Casimir bounds for spins 1 on a trivalent cage of 1 triangle, 3 quadrilaterals and 3 pentagons

All 10 sites have spin s = 1. H = Σ J Sᵢ·Sⱼ over 15 bonds:
J = 4 on 2–3, 2–8, 3–4, 3–9, 4–10, 7–8, 7–10, 8–9, 9–10
J = −1 on 1–2, 1–5, 1–6, 4–5, 5–6, 6–7
Bound E₀, the lowest of its 59,049 energies, by splitting H into solvable pieces.

Bounds are rounded outwards (lower ones down, upper ones up). Gaps, the slack and its shares come from the printed numbers.

If H is a sum of pieces, E₀ is at least the sum of their lowest eigenvalues. S(A) sums the spins on the sites A, so S(A)² = Σ s(s+1) + 2Σ Sᵢ·Sⱼ. Two such spins of sizes a and b, coupled to c (written a ⊗ b → c), have S(A)·S(B) = [c(c+1) − a(a+1) − b(b+1)]/2. Images are under the 6 symmetries generated by (3 8)(4 7)(5 6) and (1 5)(2 4)(8 10).

Minimizing each bond, E₀ ≥ −6×1×1 − 9×4×1×(1 + 1) = −78. That would need S₃·S(2,4,9) = −3×2 = −6, below its minimum −4.

A star is a site with some of its neighbours. A linear program shares the couplings among stars:
  4 S₃·S(2,4,9) ≥ −4×1×(3 + 1) = −16; likewise S₈·S(2,7,9) and S₁₀·S(4,7,9)
  −S₁·S₂ ≥ −1×1 = −1; likewise S₄·S₅ and S₆·S₇
  −S₁·S₅ ≥ −1×1 = −1; likewise S₁·S₆ and S₅·S₆
So E₀ ≥ −3×16 − 3×1 − 3×1 = −54. Triangles such as S(1,5,6)² gain nothing. Bicliques such as S(2,9)·S(3,8) gain nothing.

Any state's mean energy bounds E₀ from above. A collinear state with 3, 8, 10 down satisfies every bond and gives −9×4 − 6×1 = −42. In a coupled state Sᵢ acts as gᵢS(A) (projection theorem), with g = 1 at first. Joining A to B adds the energy K times the product S(A)·S(B), where K = Σ J gᵢgⱼ over the bonds between them:
  Align S(1,5,6) to 3: g = 1/3, inner bonds −3×1×1 = −3.
  Align S(2,4,9) to 3: g = 1/3.
  Align S(8,10) to 2: g = 1/2.
  S(2,4,9) with S₃, 3 ⊗ 1 → 2: product (6 − 12 − 2)/2 = −4, K = 3×4×(1/3) = 4, energy −16; g scales by (12 − 4)/6 = 4/3 and −1/3.
  S(2,3,4,9) with S₇, 2 ⊗ 1 → 3: product (12 − 6 − 2)/2 = 2, K = 0, energy 0; g scales by (6 + 2)/12 = 2/3 and 1/3.
  S(2,3,4,7,9) with S(8,10), 3 ⊗ 2 → 1: product (2 − 12 − 6)/2 = −8, K = 4×4×(8/27)×(1/2) + 2×4×(1/3)×(1/2) = 100/27, energy −800/27; g scales by (12 − 8)/2 = 2 and −1.
  S(1,5,6) with S(2,3,4,7,8,9,10), 3 ⊗ 1 → 4: product (20 − 12 − 2)/2 = 3, K = −2×1×(1/3)×(16/27) − 1×(1/3)×(2/3) = −50/81, energy −50/27.
So E₀ ≤ −3 − 16 − 800/27 − 50/27 = −1363/27, with S = 4.

method | certified E₀ | relative gap to −52.078
15 bonds | ≥ −78.000 | 50%
+ 40 stars | ≥ −54.000 | 3.7%
+ 1 triangle | ≥ −54.000 | 3.7%
+ 3 bicliques | ≥ −54.000 | 3.7%
+ mixtures of S(A)², S(B)², S(A)·S(B) (0.3 s) | ≥ −54.000 | 3.7%
SDP, ⟨O†O⟩ ≥ 0 for O linear in the spins (12 moments, <0.1 s) | ≥ −84.001 | 61%
SDP, O quadratic (216 moments, 0.2 s) | ≥ −52.278 | 0.38%
collinear | ≤ −42.000 | 19%
coupled | ≤ −50.481 | 3.1%
matrix-product state (49 multiplets kept, S = 4, 1 s) | ≤ −52.078 | 0

Uncertified ⟨Sᵢ·Sⱼ⟩, averaged over images, in the matrix-product state (coupled state in brackets): 0.781 (0.617) on 1–2, 1.000 (1.000) on 1–5, −1.317 (−1.284) on 2–3, −1.260 (−1.235) on 3–9. The last split's slack, −52.078 + 54 = 1.922, divides among its pieces by how far their means in that state (from unrounded correlations) exceed their minima:
piece | mean | minimum | share with images
4 S₃·S(2,4,9) | −15.58 | −16 | 66%
−S₁·S₂ | −0.78 | −1 | 34%
−S₁·S₅ | −0.9997 | −1 | <0.5%